Contact forces on a line: energy bounds for ABCD with masses 1 : 1 : 3 : 1

Particles on a continuous line, at zero total momentum, have H = Σpᵢ²/2mᵢ − Σgᵢⱼ δ(xᵢ − xⱼ), with ħ = 1, masses m_A = 1, m_B = 1, m_C = 3 and m_D = 1, and couplings g_AB = 2, g_AC = 2, g_AD = 3, g_BC = 0, g_BD = 2 and g_CD = 1. Bound the bottom E of the spectrum of ABCD, and test its stability.

Bounds given as decimals are rounded outwards (lower ones down, upper ones up), and decimal values of ε down. Percentages come from the printed numbers.

Pairs. If the kinetic energy is shared out as Σaᵢⱼpᵢⱼ², with pᵢⱼ conjugate to xᵢ − xⱼ, each attractive pair contributes at least −g²/4a. With μ the reduced mass, the naive a = 1/(6μ) drops the pairs' overall motion, and Hall and Post's a = (mᵢ + mⱼ)/(2μΣm) does not. Their optimized version also mixes spectators' momenta into each pᵢⱼ (particles are numbered alphabetically). Percentages are gaps to the best upper bound, relative to its size.
The attractive pairs AB, AC, AD, BD and CD get a = (1/3, 2/9, 1/3, 1/3, 2/9) and E ≥ −3 − 9/2 − 27/4 − 3 − 9/8 = −147/8 (107%), or a = (1/3, 4/9, 1/3, 1/3, 4/9) and E ≥ −3 − 9/4 − 27/4 − 3 − 9/16 = −249/16 (75%). With p₁₂ = (p₁ − p₂)/2 + (41/216)p₃ + (5/36)p₄, p₁₃ = (p₁ − p₃)/2 + (3/73)p₂ + (5/146)p₄, p₁₄ = (p₁ − p₄)/2 + (1/80)p₂ + (3/40)p₃, p₂₄ = (p₂ − p₄)/2 − (7/55)p₁ − (29/220)p₃ and p₃₄ = (p₃ − p₄)/2 + (7/170)p₁ − (2/85)p₂, the shares can be a = (0.5253, 0.4417, 0.6899, 0.5506, 0.2364), rounded down, and E ≥ −10.303 (16%).

Orderings. Cut space into the orderings of the particles, and split each contact's g into shares y and y′ for the two orderings that meet there. In one ordering, give the particles numbers u that step up by y from left to right. Completing the squares |∂ᵢΨ + 2mᵢuᵢΨ|², with Σmu shifted to 0, absorbs those shares and leaves the energy ε = −2[Σmu² − (Σmu)²/Σm], so E ≥ min ε. One choice is y = g/2. Another is Barta's, 2mᵢuᵢ = −∂ᵢ ln ψ for ψ = exp(−Σκᵢⱼ|xᵢ − xⱼ|) with κ = μg, and then ε is ψ's local energy. Mirror images are counted together.
Here κ = 1 (AB), 3/2 (AC), 3/2 (AD), 0 (BC), 1 (BD) and 3/4 (CD).
ordering | ε for y = g/2 | 2mu from ψ | its ε
ABCD | −29/12 | −4, 0, 3/4, 13/4 | −107/8
ABDC | −43/4 | −4, 0, 7/4, 9/4 | −83/8
ACBD | −4 | −4, 3/4, 0, 13/4 | −107/8
ACDB | −20/3 | −4, 3/4, 5/4, 2 | −87/8
ADBC | −125/12 | −4, −1/4, 2, 9/4 | −87/8
ADCB | −77/12 | −4, −1/4, 9/4, 2 | −87/8
BACD | −101/12 | −2, −2, 3/4, 13/4 | −75/8
BADC | −197/12 | −2, −2, 7/4, 9/4 | −51/8
BCAD | −125/12 | −2, −9/4, 1, 13/4 | −69/8
BDAC | −68/3 | −2, −5/4, 1, 9/4 | −33/8
CABD | −16 | −9/4, −1, 0, 13/4 | −53/8
CBAD | −125/12 | −9/4, −2, 1, 13/4 | −69/8
Halving is limited by BDAC, where u = (0, 1, 5/2, 7/2) and E ≥ −2[44 − 14²/6] = −68/3 (155%). Barta's choice is limited by ABCD, and gives E ≥ −107/8 (50%).

Best shares. Maximizing min ε, with y + y′ ≥ g at each contact, is a convex problem, whose solution is rounded here. The last column compares its multipliers with the orderings' probabilities in the best one-term trial state, each rounded so that they add up to 1.
ordering | y | ε | probability
ABCD | 1.69, 0.08, 1.21 | −9.071 | 0.072 / 0.059
ABDC | 1.55, 0.95, −0.21 | −9.021 | 0.067 / 0.065
ACBD | 1.68, −0.08, 1.39 | −9.023 | 0.085 / 0.067
ACDB | 1.7, 0.55, 0.61 | −9.077 | 0.102 / 0.093
ADBC | 1.65, 1.05, −0.51 | −9.053 | 0.071 / 0.064
ADCB | 1.74, 0.45, 0.51 | −9.006 | 0.090 / 0.080
BACD | 0.31, 1.13, 1.21 | −9.013 | 0.098 / 0.095
BADC | 0.45, 1.74, −0.21 | −8.981 | 0.085 / 0.105
BCAD | 0.52, 0.87, 1.26 | −9.079 | 0.096 / 0.093
BDAC | 0.62, 1.26, 0.3 | −9.112 | 0.087 / 0.119
CABD | 0.32, 0.68, 1.38 | −8.971 | 0.073 / 0.086
CBAD | −0.52, 1.32, 1.35 | −9.098 | 0.074 / 0.074
So E ≥ −9.112, and with six decimals in y, E ≥ −9.043 (1.6%, 0.1 s).

Upper bounds. The state exp(−Σ c × gap between neighbours) is continuous if each rate c depends only on the two groups that the gap separates, and an ordering then has weight Π1/c, as does its mirror image.
Barta's ψ has c = 4 (A|BCD), 2 (B|ACD), 9/4 (C|ABD), 13/4 (D|ABC), 4 (AB|CD), 13/4 (AC|BD) and 17/4 (AD|BC), and the weighted mean of its ε gives E ≤ −8.569. Rates (3.7, 2.3, 2.9, 3.2, 4.2, 3.7, 4.3) give −8.806, and a sum of six such terms gives −8.898 (7.0 s).

Result. The same method bounds the fragments, whose energies are the break-up thresholds. For the whole cluster, −9.043 ≤ E ≤ −8.898. The thresholds obey E(ABD) ≥ −5.547, E(ACD) ≥ −5.321, E(ABC) ≥ −2.783 and E(BD) + E(AC) ≥ −2.500, and the rest are no lower than the last, so ABCD is stable by at least 3.3.